Which cubic operators a lower bound can do without

Example 1: the As atom (doublet), in 6-31G*

The As atom. We keep 5 electrons in 18 localized ROHF/6-31G* orbitals of the doublet, and freeze 28 core electrons. Filled in Hartree–Fock: 1 = s(As), 2 = px(As). Half filled: 3 = py(As). Empty: 4 = pz(As). Outer (empty, and beyond the valence shells): 5–18 = s, px, py, pz, dxy, dyz, dz², dxz, dx²−y², dxy′, dyz′, dz²′, dxz′, dx²−y²′ on As.

H is the Hamiltonian in these orbitals, defined by its integrals rounded to doubles, and E₀ is its lowest doublet energy, in this finite basis and not the continuum. Energies are in millihartree, measured from the Hartree–Fock energy, rounded to −2233.81272 hartree. Hartree–Fock means the solution that our iterations reach, which need not be the lowest. Bounds are proved, rounding errors included, and other numbers are only computed. The bounds are rounded outwards, and the windows between them come from the printed numbers. A solve can stop short of its optimum, usually by under 0.1 millihartree, so two solves of the same program can differ slightly.

A lower bound L comes from a semidefinite program that writes H − L as a sum of squares, plus terms that vanish at this electron number and spin. The P, Q and G conditions supply the squares O†O in which O is a sum of terms a_p a_q (P), of terms a†_p a†_q (Q), or of terms a†_p a_q and a constant (G). The T2′ condition supplies (C + u)†(C + u) + (C + v)(C + v)†, whose three-body parts cancel. Here C is a sum of cubic terms a†_p a_q a_r, and u and v are sums of single annihilators. We take the state with S_z = S, and use the terms of T2′ that change S_z by ½. The dual program minimizes the energy over one- and two-electron density matrices that give the vanishing terms a zero mean and no allowed square a negative one. No real state need have these relaxed density matrices. A square's mean is a quadratic form in its coefficients, so each condition says that this form's matrix has no negative eigenvalue. To write it, we normal-order the terms with respect to Hartree–Fock, and count distinct products of spin-orbital operators as orthonormal.

An upper bound comes from a trial state, for which we try two or more choices of orbitals and starting point, suggested by a rough solve with T2′, and keep the most promising. Apart from the bound, we compute the state's second-order perturbation correction, from a random sample of its terms if there are too many to sum.

A selected-CI trial state of about 15,000 determinants in natural orbitals gives E₀ ≤ −96.1, and second-order perturbation theory would lower its energy by less than 0.01. P, Q and G give E₀ ≥ −128.1, so the window between the bounds is 32.0 wide.

The whole T2′ matrix has rows for 18³ = 5832 index triples pqr. It gives E₀ ≥ −100.4, a window of 4.3. We now shrink it. Each round tries removing each of several sets of triples, solves again, and keeps the removal that loses least per triple. We stop after 11 rounds, or sooner if we have lost 40% of the whole matrix's gain or have fewer than four candidates.

The sets are built from these groups of orbitals. A group's change in occupation is the sum of |occupation − Hartree–Fock occupation| over its orbitals.
group | orbitals | change in occupation in the trial state
s(As) | 1 | 0.048
px(As) | 2 | 1.010
py(As) | 3 | 0.003
pz(As) | 4 | 0.983
outer s(As) | 5 | 0.004
outer p(As) | 6–8 | 0.021
outer d(As) | 9–18 | 0.052

Two measures of a set come from the present certificate, before any new solve. Its weight is its share of the squared coefficients of all the cubic terms. Its deletion cost is the mean that the squares would have at the relaxed density matrices, where they now vanish, if we just deleted those terms.

We consider the sets of triples with at least k indices in a union of up to k groups, for k = 1, 2 or 3. A round's candidates are those that hold between 5% and 60% of the remaining triples, counting as one any that would remove the same triples. We measure them all, or a random 50 if there are more. If there are more than eight, we try the five with the lowest ratio of deletion cost to (triples removed)^1.5, and three others at random.

Round 1, with 5832 triples. We try 8 of the 35 candidates.
set | triples | weight | deletion cost
(a) all three indices in outer d(As) | 1000 | 6.6% | 0.23
(b) all three indices in px(As) ∪ outer d(As) | 1331 | 21% | 6.3
(c) at least two indices in py(As) ∪ outer p(As) | 736 | 15% | 25.6
(d) all three indices in outer s(As) ∪ outer d(As) | 1331 | 8.9% | 0.36
(e) all three indices in outer p(As) ∪ outer d(As) | 2197 | 13% | 0.65
(f) all three indices in s(As) ∪ outer p(As) ∪ outer d(As) | 2744 | 19% | 6.0
(g) all three indices in px(As) ∪ outer s(As) ∪ outer d(As) | 1728 | 24% | 6.9
(h) all three indices in outer s(As) ∪ outer p(As) ∪ outer d(As) | 2744 | 17% | 0.99
Losses (here and below, from the unrounded bounds), smallest first: (a) 0.15, (d) 0.20, (e) 0.36, (h) 0.44, (b) 1.9, (g) 2.2, (c) 6.5, (f) 6.7.
We remove (a), which leaves E₀ ≥ −100.5, a window of 4.4.

Round 2, with 4832 triples. We try 8 of the 39 candidates.
set | triples | weight | deletion cost
(a) all three indices in s(As) ∪ outer d(As) | 331 | 11% | 4.0
(b) at least two indices in s(As) ∪ outer d(As) | 2872 | 68% | 10.4
(c) all three indices in outer s(As) ∪ outer d(As) | 331 | 2.0% | 0.07
(d) at least two indices in outer s(As) ∪ outer d(As) | 2872 | 64% | 10.0
(e) all three indices in outer p(As) ∪ outer d(As) | 1197 | 8.1% | 0.34
(f) all three indices in px(As) ∪ pz(As) ∪ outer d(As) | 728 | 29% | 24.9
(g) all three indices in pz(As) ∪ outer p(As) ∪ outer d(As) | 1744 | 27% | 8.7
(h) all three indices in outer s(As) ∪ outer p(As) ∪ outer d(As) | 1744 | 12% | 0.72
Losses, smallest first: (c) 0.05, (e) 0.22, (h) 0.29, (d) 2.1, (g) 3.2, (a) 3.8, (b) 9.6, (f) 11.3.
We remove (c), which leaves E₀ ≥ −100.5, a window of 4.4.

Round 3, with 4501 triples. We try 8 of the 38 candidates.
set | triples | weight | deletion cost
(a) at least two indices in s(As) ∪ outer p(As) | 736 | 11% | 13.1
(b) at least two indices in s(As) ∪ outer d(As) | 2572 | 69% | 10.5
(c) all three indices in px(As) ∪ outer d(As) | 331 | 15% | 6.2
(d) at least two indices in pz(As) ∪ outer p(As) | 736 | 13% | 29.9
(e) at least two indices in outer s(As) ∪ outer d(As) | 2541 | 65% | 10.6
(f) all three indices in outer p(As) ∪ outer d(As) | 1197 | 8.4% | 0.38
(g) all three indices in s(As) ∪ outer p(As) ∪ outer d(As) | 1744 | 22% | 6.2
(h) all three indices in outer s(As) ∪ outer p(As) ∪ outer d(As) | 1413 | 10% | 0.60
Losses, smallest first: (f) 0.20, (h) 0.25, (c) 1.9, (e) 2.1, (d) 6.6, (g) 6.8, (a) 8.1, (b) 9.7.
We remove (f), which leaves E₀ ≥ −100.7, a window of 4.6.

Round 4, with 3304 triples. We try 8 of the 46 candidates.
set | triples | weight | deletion cost
(a) at least one index in py(As) | 919 | 28% | 50.7
(b) at least one index in outer s(As) | 588 | 9.7% | 3.5
(c) at least two indices in outer d(As) | 1200 | 58% | 6.1
(d) at least two indices in s(As) ∪ outer d(As) | 1672 | 65% | 10.2
(e) at least two indices in outer s(As) ∪ outer d(As) | 1641 | 64% | 7.3
(f) all three indices in s(As) ∪ pz(As) ∪ outer d(As) | 728 | 30% | 14.2
(g) all three indices in px(As) ∪ outer s(As) ∪ outer d(As) | 397 | 17% | 5.4
(h) all three indices in outer s(As) ∪ outer p(As) ∪ outer d(As) | 216 | 2.3% | 0.00
Losses, smallest first: (h) 0.05, (c) 1.8, (g) 2.0, (e) 2.1, (b) 2.8, (d) 10.3, (f) 13.3, (a) 19.8.
We remove (h), which leaves E₀ ≥ −100.8, a window of 4.7.

Round 5, with 3088 triples. We try 8 of the 45 candidates.
set | triples | weight | deletion cost
(a) at least one index in outer p(As) | 1044 | 25% | 12.5
(b) at least two indices in outer d(As) | 1200 | 60% | 5.6
(c) all three indices in s(As) ∪ outer d(As) | 331 | 14% | 4.3
(d) at least two indices in s(As) ∪ outer d(As) | 1672 | 67% | 10.2
(e) at least two indices in py(As) ∪ outer d(As) | 1672 | 68% | 33.7
(f) at least two indices in outer s(As) ∪ outer d(As) | 1452 | 64% | 6.3
(g) all three indices in s(As) ∪ outer p(As) ∪ outer d(As) | 547 | 17% | 5.5
(h) all three indices in py(As) ∪ outer p(As) ∪ outer d(As) | 547 | 22% | 6.3
Losses, smallest first: (b) 1.8, (f) 2.1, (h) 3.0, (c) 5.2, (g) 6.8, (d) 10.3, (a) 11.1, (e) 20.8.
We remove (f), which leaves E₀ ≥ −102.9, a window of 6.8.

Round 6, with 1636 triples. We try 8 of the 42 candidates.
set | triples | weight | deletion cost
(a) at least two indices in outer p(As) | 108 | 5.3% | 0.26
(b) at least two indices in s(As) ∪ px(As) | 200 | 13% | 40.8
(c) at least two indices in s(As) ∪ outer d(As) | 412 | 4.5% | 8.1
(d) at least two indices in px(As) ∪ outer d(As) | 412 | 22% | 30.2
(e) at least two indices in outer s(As) ∪ outer p(As) | 180 | 19% | 1.3
(f) at least two indices in outer p(As) ∪ outer d(As) | 828 | 50% | 4.5
(g) all three indices in px(As) ∪ outer p(As) ∪ outer d(As) | 247 | 17% | 6.2
(h) all three indices in py(As) ∪ outer p(As) ∪ outer d(As) | 247 | 17% | 5.0
Losses, smallest first: (a) 0.38, (e) 1.7, (f) 2.3, (g) 4.1, (h) 4.1, (c) 8.4, (b) 17.5, (d) 18.6.
We remove (f), which leaves E₀ ≥ −105.2, a window of 9.1.

Round 7, with 808 triples. We try 8 of the 42 candidates.
set | triples | weight | deletion cost
(a) at least one index in outer s(As) | 120 | 34% | 2.4
(b) at least one index in outer p(As) | 216 | 42% | 9.5
(c) at least one index in outer d(As) | 480 | 25% | 22.4
(d) at least two indices in s(As) ∪ px(As) | 200 | 24% | 39.9
(e) at least two indices in s(As) ∪ outer d(As) | 232 | 7.6% | 7.8
(f) at least two indices in py(As) ∪ outer p(As) | 124 | 25% | 15.7
(g) at least two indices in outer s(As) ∪ outer p(As) | 72 | 33% | 0.96
(h) all three indices in px(As) ∪ py(As) ∪ outer d(As) | 128 | 10% | 10.0
Losses, smallest first: (g) 1.2, (a) 3.0, (f) 8.6, (e) 8.8, (b) 9.0, (h) 14.1, (d) 18.6, (c) 22.2.
We remove (g), which leaves E₀ ≥ −106.4, a window of 10.3.

Round 8, with 736 triples. We try 8 of the 44 candidates.
set | triples | weight | deletion cost
(a) at least one index in py(As) | 331 | 41% | 32.3
(b) at least one index in pz(As) | 331 | 41% | 37.6
(c) at least one index in outer s(As) | 48 | 3.3% | 1.9
(d) at least one index in outer p(As) | 144 | 13% | 8.6
(e) at least two indices in s(As) ∪ py(As) | 200 | 36% | 30.7
(f) at least two indices in s(As) ∪ outer d(As) | 232 | 10% | 7.4
(g) at least two indices in py(As) ∪ outer p(As) | 106 | 22% | 16.9
(h) at least two indices in py(As) ∪ outer d(As) | 232 | 29% | 21.2
Losses, smallest first: (c) 1.8, (d) 7.8, (g) 8.3, (f) 8.4, (h) 17.0, (e) 18.1, (a) 19.2, (b) 19.2.
We remove (f), which leaves E₀ ≥ −114.8, a window of 18.7.

Of the 27.7 that the whole matrix gains over P, Q and G, 53% of the triples keep 99%, 28% of the triples keep 91% and 8.6% of the triples keep 48%.

Example 2: CoO at 1.90 Å (quartet), in 6-31G

The definitions and methods carry over from above, with every symbol now referring to this example.

CoO, with its nuclei 1.90 Å apart along z. We keep 15 electrons in 26 localized ROHF/6-31G orbitals of the quartet, and freeze 20 core electrons. Filled in Hartree–Fock: 1 = dyz(Co), 2 = dxz(Co), 3 = dxy(Co), 4 = s(O), 5 = pz(O), 6 = py(O). Half filled: 7 = dx²−y²(Co), 8 = s(Co), 9 = px(O). Empty: 10 = dz²(Co). Outer (empty, and beyond the valence shells): 11–22 = s, px, py, pz, px′, py′, pz′, dxy, dyz, dz², dxz, dx²−y² on Co; 23–26 = s, px, py, pz on O.

H is the Hamiltonian in these orbitals, defined by its integrals rounded to doubles, and E₀ is its lowest quartet energy, in this finite basis and not the continuum. Energies are in millihartree, measured from the Hartree–Fock energy, rounded to −1455.90111 hartree.

A selected-CI trial state of about 1 million determinants in localized orbitals gives E₀ ≤ −306.7, and second-order perturbation theory would lower its energy by 7.8. P, Q and G give E₀ ≥ −441.3, so the window between the bounds is 134.6 wide.

The whole T2′ matrix has rows for 26³ = 17576 index triples pqr. It gives E₀ ≥ −342.0, a window of 35.3. We now shrink it.

The sets are built from these groups of orbitals.
group | orbitals | change in occupation in the trial state
filled(Co) | 1–3 | 2.103
filled(O) | 4–6 | 0.382
half-filled(Co) | 7, 8 | 1.008
px(O) | 9 | 0.299
dz²(Co) | 10 | 1.004
outer(heavy atoms) | 11–26 | 0.174

We consider the sets of triples with at least k indices in a union of up to k groups, for k = 1, 2 or 3.

Round 1, with 17576 triples. We try 8 of the 27 candidates.
set | triples | weight | deletion cost
(a) all three indices in outer(heavy atoms) | 4096 | 15% | 13.4
(b) at least two indices in filled(Co) ∪ dz²(Co) | 1120 | 10% | 149
(c) all three indices in filled(O) ∪ outer(heavy atoms) | 6859 | 39% | 118
(d) all three indices in half-filled(Co) ∪ outer(heavy atoms) | 5832 | 26% | 42.5
(e) all three indices in px(O) ∪ outer(heavy atoms) | 4913 | 22% | 80.7
(f) all three indices in dz²(Co) ∪ outer(heavy atoms) | 4913 | 22% | 43.3
(g) all three indices in filled(O) ∪ px(O) ∪ outer(heavy atoms) | 8000 | 51% | 110
(h) all three indices in px(O) ∪ dz²(Co) ∪ outer(heavy atoms) | 5832 | 29% | 64.1
Losses (here and below, from the unrounded bounds), smallest first: (a) 2.1, (f) 7.6, (e) 10.1, (d) 14.1, (h) 17.6, (c) 29.1, (g) 38.1, (b) 40.1.
We remove (a), which leaves E₀ ≥ −344.0, a window of 37.3.

Round 2, with 13480 triples. We try 8 of the 28 candidates.
set | triples | weight | deletion cost
(a) at least one index in filled(Co) | 5409 | 30% | 260
(b) at least two indices in outer(heavy atoms) | 7680 | 56% | 45.4
(c) at least two indices in filled(Co) ∪ dz²(Co) | 1120 | 13% | 154
(d) all three indices in half-filled(Co) ∪ outer(heavy atoms) | 1736 | 12% | 24.6
(e) all three indices in filled(Co) ∪ filled(O) ∪ outer(heavy atoms) | 6552 | 50% | 180
(f) all three indices in filled(Co) ∪ half-filled(Co) ∪ outer(heavy atoms) | 5165 | 33% | 146
(g) all three indices in filled(O) ∪ half-filled(Co) ∪ outer(heavy atoms) | 5165 | 44% | 134
(h) all three indices in px(O) ∪ dz²(Co) ∪ outer(heavy atoms) | 1736 | 14% | 36.6
Losses, smallest first: (d) 12.0, (h) 15.6, (b) 21.2, (c) 42.0, (g) 46.3, (f) 46.5, (e) 59.3, (a) 62.5.
We remove (b), which leaves E₀ ≥ −365.2, a window of 58.5.

Round 3, with 5800 triples. We try 8 of the 37 candidates.
set | triples | weight | deletion cost
(a) at least one index in filled(Co) | 3105 | 40% | 175
(b) at least two indices in filled(O) | 648 | 41% | 54.3
(c) at least one index in filled(O) | 3105 | 56% | 90.6
(d) at least one index in half-filled(Co) | 2216 | 25% | 78.3
(e) at least two indices in filled(O) ∪ dz²(Co) | 1120 | 48% | 116
(f) at least two indices in filled(O) ∪ outer(heavy atoms) | 2664 | 48% | 79.8
(g) at least two indices in half-filled(Co) ∪ outer(heavy atoms) | 1832 | 14% | 63.2
(h) all three indices in half-filled(Co) ∪ px(O) ∪ outer(heavy atoms) | 459 | 5.8% | 28.4
Losses, smallest first: (h) 18.3, (b) 25.0, (e) 37.9, (g) 38.0, (f) 38.1, (c) 47.8, (d) 54.6, (a) 57.2.
We remove (f), which leaves E₀ ≥ −403.3, a window of 96.6.

Of the 99.3 that the whole matrix gains over P, Q and G, 77% of the triples keep 98% and 18% of the triples keep 38%.

Example 3: NaO at 1.83 Å (doublet), in 6-31G

The definitions and methods carry over from above, with every symbol now referring to this example.

NaO, with its nuclei 1.83 Å apart along z. We keep 7 electrons in 16 localized ROHF/6-31G orbitals of the doublet, and freeze 12 core electrons. Filled in Hartree–Fock: 1 = s(O), 2 = px(O), 3 = py(O). Half filled: 4 = pz(O). Empty: 5 = sp(Na), 6 = px(Na), 7 = py(Na), 8 = sp′(Na). Outer (empty, and beyond the valence shells): 9–12 = s, px, py, pz on Na; 13–16 = s, px, py, pz on O.

H is the Hamiltonian in these orbitals, defined by its integrals rounded to doubles, and E₀ is its lowest doublet energy, in this finite basis and not the continuum. Energies are in millihartree, measured from the Hartree–Fock energy, rounded to −236.62470 hartree.

A selected-CI trial state of about 20,000 determinants in natural orbitals gives E₀ ≤ −103.1, and second-order perturbation theory would lower its energy by less than 0.01. P, Q and G give E₀ ≥ −123.1, so the window between the bounds is 20.0 wide.

The whole T2′ matrix has rows for 16³ = 4096 index triples pqr. It gives E₀ ≥ −105.3, a window of 2.2. We now shrink it.

The sets are built from these groups of orbitals.
group | orbitals | change in occupation in the trial state
filled(O) | 1–3 | 0.087
pz(O) | 4 | 0.009
empty(Na) | 5–8 | 0.041
outer(Na) | 9–12 | 0.006
outer(O) | 13–16 | 0.049

We consider the sets of triples with at least k indices in a union of up to k groups, for k = 1, 2 or 3.

Round 1, with 4096 triples. We try 8 of the 35 candidates.
set | triples | weight | deletion cost
(a) at least one index in filled(O) | 1899 | 54% | 83.7
(b) at least two indices in outer(Na) | 640 | 17% | 1.0
(c) at least one index in outer(Na) | 2368 | 51% | 5.9
(d) at least one index in outer(O) | 2368 | 55% | 62.8
(e) at least two indices in pz(O) ∪ empty(Na) | 950 | 23% | 34.7
(f) at least two indices in empty(Na) ∪ outer(Na) | 2048 | 43% | 8.1
(g) all three indices in outer(Na) ∪ outer(O) | 512 | 9.8% | 0.42
(h) all three indices in empty(Na) ∪ outer(Na) ∪ outer(O) | 1728 | 29% | 1.9
Losses (here and below, from the unrounded bounds), smallest first: (b) 0.02, (g) 0.02, (h) 0.36, (f) 0.69, (c) 4.2, (e) 5.7, (d) 17.3, (a) 17.6.
We remove (b), which leaves E₀ ≥ −105.3, a window of 2.2.

Round 2, with 3456 triples. We try 8 of the 31 candidates.
set | triples | weight | deletion cost
(a) at least one index in outer(Na) | 1728 | 19% | 5.3
(b) at least two indices in filled(O) ∪ outer(O) | 1666 | 67% | 98.3
(c) at least two indices in pz(O) ∪ outer(Na) | 310 | 10% | 48.5
(d) all three indices in empty(Na) ∪ outer(Na) | 256 | 3.1% | 0.35
(e) at least two indices in empty(Na) ∪ outer(Na) | 1408 | 21% | 5.2
(f) all three indices in outer(Na) ∪ outer(O) | 256 | 5.4% | 0.63
(g) all three indices in filled(O) ∪ pz(O) ∪ empty(Na) | 512 | 30% | 34.8
(h) all three indices in empty(Na) ∪ outer(Na) ∪ outer(O) | 1280 | 22% | 2.3
Losses, smallest first: (d) 0.02, (f) 0.03, (h) 0.37, (e) 0.67, (c) 3.2, (a) 4.2, (g) 6.6, (b) 17.7.
We remove (d), which leaves E₀ ≥ −105.3, a window of 2.2.

Round 3, with 3200 triples. We try 8 of the 30 candidates.
set | triples | weight | deletion cost
(a) at least two indices in empty(Na) | 384 | 10% | 3.5
(b) at least one index in outer(Na) | 1536 | 17% | 5.2
(c) at least two indices in empty(Na) ∪ outer(Na) | 1152 | 18% | 4.7
(d) all three indices in empty(Na) ∪ outer(O) | 448 | 14% | 2.1
(e) all three indices in outer(Na) ∪ outer(O) | 256 | 5.5% | 0.60
(f) all three indices in filled(O) ∪ empty(Na) ∪ outer(Na) | 675 | 21% | 45.6
(g) all three indices in pz(O) ∪ empty(Na) ∪ outer(Na) | 169 | 6.0% | 17.1
(h) all three indices in empty(Na) ∪ outer(Na) ∪ outer(O) | 1024 | 20% | 2.3
Losses, smallest first: (e) 0.03, (d) 0.18, (h) 0.35, (a) 0.36, (c) 0.65, (g) 0.88, (b) 4.2, (f) 5.0.
We remove (e), which leaves E₀ ≥ −105.4, a window of 2.3.

Round 4, with 2944 triples. We try 8 of the 29 candidates.
set | triples | weight | deletion cost
(a) at least one index in pz(O) | 673 | 29% | 73.3
(b) at least one index in outer(Na) | 1344 | 14% | 5.1
(c) at least two indices in empty(Na) ∪ outer(Na) | 1152 | 20% | 5.0
(d) all three indices in empty(Na) ∪ outer(O) | 384 | 13% | 2.1
(e) at least two indices in empty(Na) ∪ outer(O) | 1536 | 57% | 19.0
(f) all three indices in pz(O) ∪ empty(Na) ∪ outer(O) | 601 | 28% | 33.7
(g) all three indices in pz(O) ∪ outer(Na) ∪ outer(O) | 169 | 9.4% | 21.1
(h) all three indices in empty(Na) ∪ outer(Na) ∪ outer(O) | 768 | 16% | 2.3
Losses, smallest first: (d) 0.22, (h) 0.32, (c) 0.75, (g) 2.7, (e) 3.9, (f) 4.1, (b) 4.4, (a) 10.4.
We remove (h), which leaves E₀ ≥ −105.7, a window of 2.6.

Round 5, with 2176 triples. We try 8 of the 29 candidates.
set | triples | weight | deletion cost
(a) at least two indices in empty(Na) | 192 | 6.9% | 2.0
(b) at least one index in empty(Na) | 1152 | 29% | 18.6
(c) at least one index in outer(Na) | 960 | 13% | 4.4
(d) at least two indices in filled(O) ∪ pz(O) | 640 | 34% | 84.4
(e) at least two indices in empty(Na) ∪ outer(Na) | 576 | 12% | 3.0
(f) at least two indices in empty(Na) ∪ outer(O) | 768 | 54% | 16.0
(g) all three indices in filled(O) ∪ pz(O) ∪ outer(Na) | 256 | 25% | 21.7
(h) all three indices in filled(O) ∪ pz(O) ∪ outer(O) | 448 | 64% | 70.5
Losses, smallest first: (a) 0.34, (e) 0.62, (f) 3.6, (g) 4.1, (c) 4.4, (d) 11.9, (b) 12.2, (h) 15.3.
We remove (e), which leaves E₀ ≥ −106.3, a window of 3.2.

Round 6, with 1600 triples. We try 8 of the 24 candidates.
set | triples | weight | deletion cost
(a) at least one index in empty(Na) | 576 | 30% | 16.7
(b) at least one index in outer(Na) | 576 | 6.6% | 3.4
(c) at least two indices in outer(O) | 192 | 31% | 7.9
(d) all three indices in filled(O) ∪ empty(Na) | 135 | 15% | 36.5
(e) at least two indices in empty(Na) ∪ outer(O) | 576 | 58% | 12.7
(f) at least two indices in outer(Na) ∪ outer(O) | 576 | 37% | 8.7
(g) all three indices in filled(O) ∪ pz(O) ∪ empty(Na) | 256 | 28% | 30.0
(h) all three indices in filled(O) ∪ empty(Na) ∪ outer(O) | 675 | 65% | 61.1
Losses, smallest first: (c) 2.3, (f) 2.6, (e) 3.7, (b) 4.2, (d) 6.3, (g) 9.3, (a) 11.5, (h) 14.3.
We remove (f), which leaves E₀ ≥ −108.9, a window of 5.8.

Round 7, with 1024 triples. We try 8 of the 21 candidates.
set | triples | weight | deletion cost
(a) at least one index in empty(Na) | 576 | 56% | 14.0
(b) at least one index in outer(Na) | 192 | 2.6% | 2.4
(c) all three indices in filled(O) ∪ empty(Na) | 135 | 19% | 16.7
(d) at least two indices in pz(O) ∪ outer(Na) | 118 | 3.7% | 20.2
(e) at least two indices in pz(O) ∪ outer(O) | 214 | 18% | 36.7
(f) at least two indices in empty(Na) ∪ outer(O) | 384 | 40% | 3.6
(g) all three indices in filled(O) ∪ pz(O) ∪ outer(Na) | 256 | 11% | 9.4
(h) all three indices in filled(O) ∪ empty(Na) ∪ outer(O) | 531 | 77% | 40.6
Losses, smallest first: (f) 1.8, (b) 3.1, (d) 5.7, (g) 5.9, (c) 7.2, (e) 9.7, (a) 10.4, (h) 12.7.
We remove (f), which leaves E₀ ≥ −110.7, a window of 7.6.

Round 8, with 640 triples. We try 8 of the 19 candidates.
set | triples | weight | deletion cost
(a) at least two indices in pz(O) | 46 | 3.4% | 10.9
(b) at least one index in pz(O) | 289 | 14% | 30.4
(c) at least one index in outer(Na) | 192 | 4.8% | 2.0
(d) all three indices in filled(O) ∪ outer(Na) | 135 | 7.0% | 5.3
(e) all three indices in filled(O) ∪ outer(O) | 135 | 52% | 25.0
(f) all three indices in filled(O) ∪ pz(O) ∪ empty(Na) | 256 | 38% | 15.2
(g) all three indices in filled(O) ∪ pz(O) ∪ outer(Na) | 256 | 11% | 6.5
(h) all three indices in filled(O) ∪ empty(Na) ∪ outer(Na) | 243 | 37% | 12.2
Losses, smallest first: (c) 2.6, (d) 2.9, (a) 5.2, (g) 5.3, (h) 8.0, (b) 10.2, (f) 10.4, (e) 10.9.
We remove (c), which leaves E₀ ≥ −113.4, a window of 10.3.

Of the 17.8 that the whole matrix gains over P, Q and G, 53% of the triples keep 98%, 39% of the triples keep 94% and 11% of the triples keep 54%.

Example 4: BeN at 2.50 Å (doublet), in 6-31G

The definitions and methods carry over from above, with every symbol now referring to this example.

BeN, with its nuclei 2.50 Å apart along z. We keep 7 electrons in 16 localized ROHF/6-31G orbitals of the doublet, and freeze 4 core electrons. Filled in Hartree–Fock: 1 = s(Be), 2 = s(N), 3 = px(N). Half filled: 4 = py(N). Empty: 5 = py(Be), 6 = px(Be), 7 = pz(Be), 8 = pz(N). Outer (empty, and beyond the valence shells): 9–12 = s, px, py, pz on Be; 13–16 = s, px, py, pz on N.

H is the Hamiltonian in these orbitals, defined by its integrals rounded to doubles, and E₀ is its lowest doublet energy, in this finite basis and not the continuum. Energies are in millihartree, measured from the Hartree–Fock energy, rounded to −68.81711 hartree.

A selected-CI trial state of about 150,000 determinants in natural orbitals gives E₀ ≤ −159.1, and second-order perturbation theory would lower its energy by less than 0.01. P, Q and G give E₀ ≥ −193.9, so the window between the bounds is 34.8 wide.

The whole T2′ matrix has rows for 16³ = 4096 index triples pqr. It gives E₀ ≥ −162.0, a window of 2.9. We now shrink it.

The sets are built from these groups of orbitals.
group | orbitals | change in occupation in the trial state
s(Be) | 1 | 0.545
filled(N) | 2, 3 | 1.032
py(N) | 4 | 0.009
empty(Be) | 5–7 | 0.635
pz(N) | 8 | 0.909
outer(Be) | 9–12 | 0.005
outer(N) | 13–16 | 0.037

We consider the sets of triples with at least k indices in a union of up to k groups, for k = 1, 2 or 3.

Round 1, with 4096 triples. We try 8 of the 61 candidates.
set | triples | weight | deletion cost
(a) at least one index in py(N) | 721 | 14% | 43.8
(b) at least two indices in empty(Be) | 378 | 17% | 66.5
(c) at least two indices in outer(Be) | 640 | 23% | 1.3
(d) at least one index in outer(Be) | 2368 | 42% | 2.9
(e) at least one index in outer(N) | 2368 | 39% | 33.5
(f) all three indices in outer(Be) ∪ outer(N) | 512 | 6.6% | 0.88
(g) at least two indices in outer(Be) ∪ outer(N) | 2048 | 50% | 10.8
(h) all three indices in empty(Be) ∪ outer(Be) ∪ outer(N) | 1331 | 27% | 30.9
Losses (here and below, from the unrounded bounds), smallest first: (f) 0.11, (c) 0.17, (h) 1.3, (d) 2.6, (b) 3.8, (g) 4.0, (a) 15.2, (e) 18.4.
We remove (f), which leaves E₀ ≥ −162.1, a window of 3.0.

Round 2, with 3584 triples. We try 8 of the 52 candidates.
set | triples | weight | deletion cost
(a) at least two indices in outer(Be) | 384 | 23% | 0.83
(b) at least one index in outer(Be) | 1920 | 37% | 2.5
(c) at least two indices in outer(N) | 384 | 19% | 7.0
(d) at least one index in outer(N) | 1920 | 32% | 32.5
(e) at least two indices in outer(Be) ∪ outer(N) | 1536 | 48% | 8.5
(f) all three indices in s(Be) ∪ empty(Be) ∪ outer(Be) | 448 | 32% | 43.0
(g) all three indices in filled(N) ∪ pz(N) ∪ outer(N) | 279 | 22% | 53.4
(h) all three indices in py(N) ∪ outer(Be) ∪ outer(N) | 217 | 5.1% | 3.4
Losses, smallest first: (a) 0.15, (h) 1.5, (c) 2.4, (b) 2.6, (e) 3.9, (f) 4.3, (g) 11.7, (d) 18.3.
We remove (a), which leaves E₀ ≥ −162.3, a window of 3.2.

Round 3, with 3200 triples. We try 8 of the 50 candidates.
set | triples | weight | deletion cost
(a) at least one index in empty(Be) | 1755 | 40% | 41.7
(b) at least one index in outer(Be) | 1536 | 11% | 1.9
(c) at least two indices in empty(Be) ∪ outer(Be) | 1026 | 15% | 32.2
(d) at least two indices in empty(Be) ∪ outer(N) | 1410 | 50% | 43.8
(e) at least two indices in outer(Be) ∪ outer(N) | 1152 | 40% | 11.9
(f) all three indices in filled(N) ∪ empty(Be) ∪ outer(N) | 665 | 33% | 81.9
(g) all three indices in empty(Be) ∪ pz(N) ∪ outer(Be) | 256 | 9.2% | 59.2
(h) all three indices in empty(Be) ∪ outer(Be) ∪ outer(N) | 675 | 17% | 14.1
Losses, smallest first: (h) 1.2, (b) 2.5, (g) 3.7, (e) 3.8, (c) 4.7, (d) 11.8, (f) 12.3, (a) 20.4.
We remove (b), which leaves E₀ ≥ −164.7, a window of 5.6.

Round 4, with 1664 triples. We try 8 of the 40 candidates.
set | triples | weight | deletion cost
(a) at least two indices in filled(N) | 128 | 24% | 146
(b) at least two indices in outer(N) | 384 | 37% | 9.0
(c) at least two indices in s(Be) ∪ outer(N) | 586 | 41% | 37.5
(d) at least two indices in py(N) ∪ outer(N) | 586 | 47% | 36.9
(e) all three indices in empty(Be) ∪ outer(N) | 279 | 12% | 10.6
(f) all three indices in s(Be) ∪ empty(Be) ∪ outer(N) | 448 | 25% | 32.0
(g) all three indices in filled(N) ∪ py(N) ∪ outer(N) | 279 | 28% | 48.5
(h) all three indices in py(N) ∪ empty(Be) ∪ outer(N) | 448 | 20% | 18.4
Losses, smallest first: (e) 1.1, (b) 3.5, (h) 4.8, (f) 5.6, (c) 8.8, (g) 11.2, (a) 12.4, (d) 16.1.
We remove (e), which leaves E₀ ≥ −165.8, a window of 6.7.

Round 5, with 1385 triples. We try 8 of the 41 candidates.
set | triples | weight | deletion cost
(a) at least one index in py(N) | 397 | 22% | 32.3
(b) at least one index in empty(Be) | 720 | 20% | 35.1
(c) at least two indices in outer(N) | 240 | 35% | 8.0
(d) at least two indices in s(Be) ∪ outer(N) | 442 | 39% | 30.3
(e) at least two indices in py(N) ∪ empty(Be) | 313 | 21% | 41.8
(f) at least two indices in py(N) ∪ outer(N) | 442 | 46% | 32.6
(g) at least two indices in empty(Be) ∪ outer(N) | 735 | 51% | 39.2
(h) all three indices in py(N) ∪ empty(Be) ∪ pz(N) | 98 | 11% | 47.6
Losses, smallest first: (c) 3.5, (h) 6.8, (d) 8.8, (g) 10.5, (e) 15.3, (f) 16.0, (a) 16.1, (b) 17.9.
We remove (g), which leaves E₀ ≥ −176.3, a window of 17.2.

Of the 31.9 that the whole matrix gains over P, Q and G, 78% of the triples keep 99%, 34% of the triples keep 88% and 16% of the triples keep 55%.